Pairing of 24 active electrons in levels of a periodic 6×6 tight-binding lattice: quasi-spin bounds

Above two frozen levels, the model keeps six levels at ε = 0, 1, 2, 3, 4, 5 (in model units), with room for Ω = 4, 4, 10, 4, 4, 4 time-reversed pairs. All 24 electrons are paired (seniority 0). With p_j pairs in level j, and S₊ = Σ S_j₊ creating a pair in any state,
H = 2 p₂ + 4 p₃ + 6 p₄ + 8 p₅ + 10 p₆ − G S₊S₋, G = 0.25.
Bound the lowest energy E in this sector.

Bounds are rounded outwards (lower ones down, upper ones up), and the terms that go into them to the safe side. Gaps come from the printed numbers, unless stated otherwise.

The levels are quasi-spins 2, 2, 5, 2, 2, 2, with S_j₊S_j₋ = p_j(Ω_j − p_j + 1). The Fermi sea p = (4, 4, 4, 0, 0, 0) gives E ≤ 24 − 0.25·(4·1 + 4·1 + 4·7) = 15. The total quasi-spin is ≤ 15, so its Casimir gives S₊S₋ ≤ 12·19 = 228 and E ≥ 24 − 0.25·228 = −33. The state φ that attains 228 fills each level to 2/5, and has energy (2/5)·144 − 57 ≤ 0.60.

Schur complement. The state φ draws 12 of 30 places without replacement, so its energy variance is (12·18/29)·[976/30 − (144/30)²] ≤ 70.709. Orthogonal to φ the quasi-spin is ≤ 14, so S₊S₋ ≤ 11·18 and H ≥ 24 − 0.25·198 = −25.5. The lower root of (0.6 − E)(−25.5 − E) = 70.709 gives E ≥ −27.98.

Cauchy–Schwarz. With weights w = 0.15, 0.15, 0.34, 0.12, 0.12, 0.12 of sum 1, S₊S₋ ≤ Σ S_j₊S_j₋/w_j, so H ≥ Σ f_j(p_j) with convex f_j:
f₁ = −(0.25/0.15) p(5 − p), increments −6.67, −3.33, 0, 3.33
f₂ = 2 p − (0.25/0.15) p(5 − p), increments −4.67, −1.33, 2.00, 5.33
f₃ = 4 p − (0.25/0.34) p(11 − p), increments −3.35, −1.88, −0.41, 1.06, …, 9.88
f₄ = 6 p − (0.25/0.12) p(5 − p), increments −2.33, 1.83, 6.00, 10.17
f₅ = 8 p − (0.25/0.12) p(5 − p), increments −0.33, 3.83, 8.00, 12.17
f₆ = 10 p − (0.25/0.12) p(5 − p), increments 1.67, 5.83, 10.00, 14.17
The 12 smallest increments end at 1.67 (next: 1.83) and give p = (3, 2, 4, 1, 1, 1), so E ≥ −10 − 6 − 4.589 − 2.334 − 0.334 + 1.666 ≥ −21.60.

Two-level pieces. Write H as a sum of five pieces, each with one step of the spectrum and a share of G, so that E is at least the sum of their minima. With q pairs above level k, a piece is tridiagonal in q, for two quasi-spins that Perron–Frobenius makes maximal.
k | piece | quasi-spins | q | lowest ≥
1 | 2 q − 0.0425 S₊S₋ | 2, 13 | 8 to 12 | 8.667
2 | 2 q − 0.07 S₊S₋ | 4, 11 | 4 to 12 | −1.250
3 | 2 q − 0.0725 S₊S₋ | 9, 6 | 0 to 12 | −10.007
4 | 2 q − 0.0525 S₊S₋ | 11, 4 | 0 to 8 | −8.506
5 | 2 q − 0.0125 S₊S₋ | 13, 2 | 0 to 4 | −2.306
Piece 1 has diagonal (9.37, 10.86, 12.52, 14.35, 16.35) and off-diagonal −0.0425·(√648, √1020, √1056, √720). Shifted by −8.667, its pivots are 0.703, 0.528, 0.364, 0.444, 4.8 > 0.
Piece 5 has diagonal (−2.25, −0.25, 1.8, 3.9, 6.05) and off-diagonal −0.0125·(√720, √1056, √1020, √648). Shifted by 2.306, its pivots are 0.0560, 0.0471, 0.601, 5.94, 8.3 > 0.
Summing all five, E ≥ −13.41.

Barta. No off-diagonal element of H is positive, so E is at least the least local energy Hψ/ψ of any ψ > 0. With the amplitude Π x_j^p_j on each placement of the 12 pairs, Hψ/ψ = Σ 2ε_j p_j − G[12 + (Σ p_j/x_j)(Σ (Ω_j − p_j) x_j)]. For x = 1, 0.785, 0.563, 0.443, 0.365, 0.319, the five lowest of the 2,432 fillings p and the highest are
(4, 0, 8, 0, 0, 0): 32 − 0.25·(12 + 18.21·8.774) ≥ −10.95
(4, 4, 4, 0, 0, 0): 24 − 0.25·(12 + 16.2004·7.886) ≥ −10.94
(0, 0, 10, 2, 0, 0): 52 − 0.25·(12 + 22.277·10.762) ≥ −10.94
(0, 0, 8, 4, 0, 0): 56 − 0.25·(12 + 23.239·11.002) ≥ −10.92
(0, 0, 9, 3, 0, 0): 54 − 0.25·(12 + 22.758·10.882) ≥ −10.92
(3, 4, 0, 0, 1, 4): 56 − 0.25·(12 + 23.375·9.497) ≥ −2.50
So E ≥ −10.95.

The projected BCS state (S₁₊ + 0.76 S₂₊ + 0.57 S₃₊ + 0.43 S₄₊ + 0.33 S₅₊ + 0.27 S₆₊)¹²|0⟩/12! has a squared norm of about 125, the t¹² coefficient of (1 + t)⁴ (1 + 0.5776 t)⁴ (1 + 0.3249 t)¹⁰ (1 + 0.1849 t)⁴ (1 + 0.1089 t)⁴ (1 + 0.0729 t)⁴. It has ⟨p⟩ ≈ 2.84, 2.32, 4.31, 1.19, 0.786, 0.559 and, from unrounded values, Σ 2ε_j⟨p_j⟩ ≤ 40.88492 and ⟨S₊S₋⟩ ≥ 196.49962, so E ≤ 40.88492 − 0.25·196.49962 ≤ −8.2399. Barta's least and greatest local energies Hψ/ψ for a converged ψ > 0 (2,432 components, 60 ms) give −8.2490 ≤ E ≤ −8.2489, with ⟨p⟩ ≈ 2.85, 2.33, 4.29, 1.18, 0.799, 0.554. That upper bound is a gain of 23.2489 on the sea, of which this projected state misses 0.039%.

The column G = 0.25 gives the gap from each lower bound above to −8.2489, as a share of that gain. The other two use their own gains, and retuned, unrounded bounds.
method | G = 0.0625 | G = 0.25 | G = 1 | time
Casimir | 922% | 106% | 19% | <1 ms
Schur | 941% | 85% | 5.0% | <1 ms
Cauchy–Schwarz | 277% | 57% | 34% | 60 ms
two-level pieces | 252% | 22% | 1.1% | 80 ms
Barta | 126% | 12% | 0.62% | 30 ms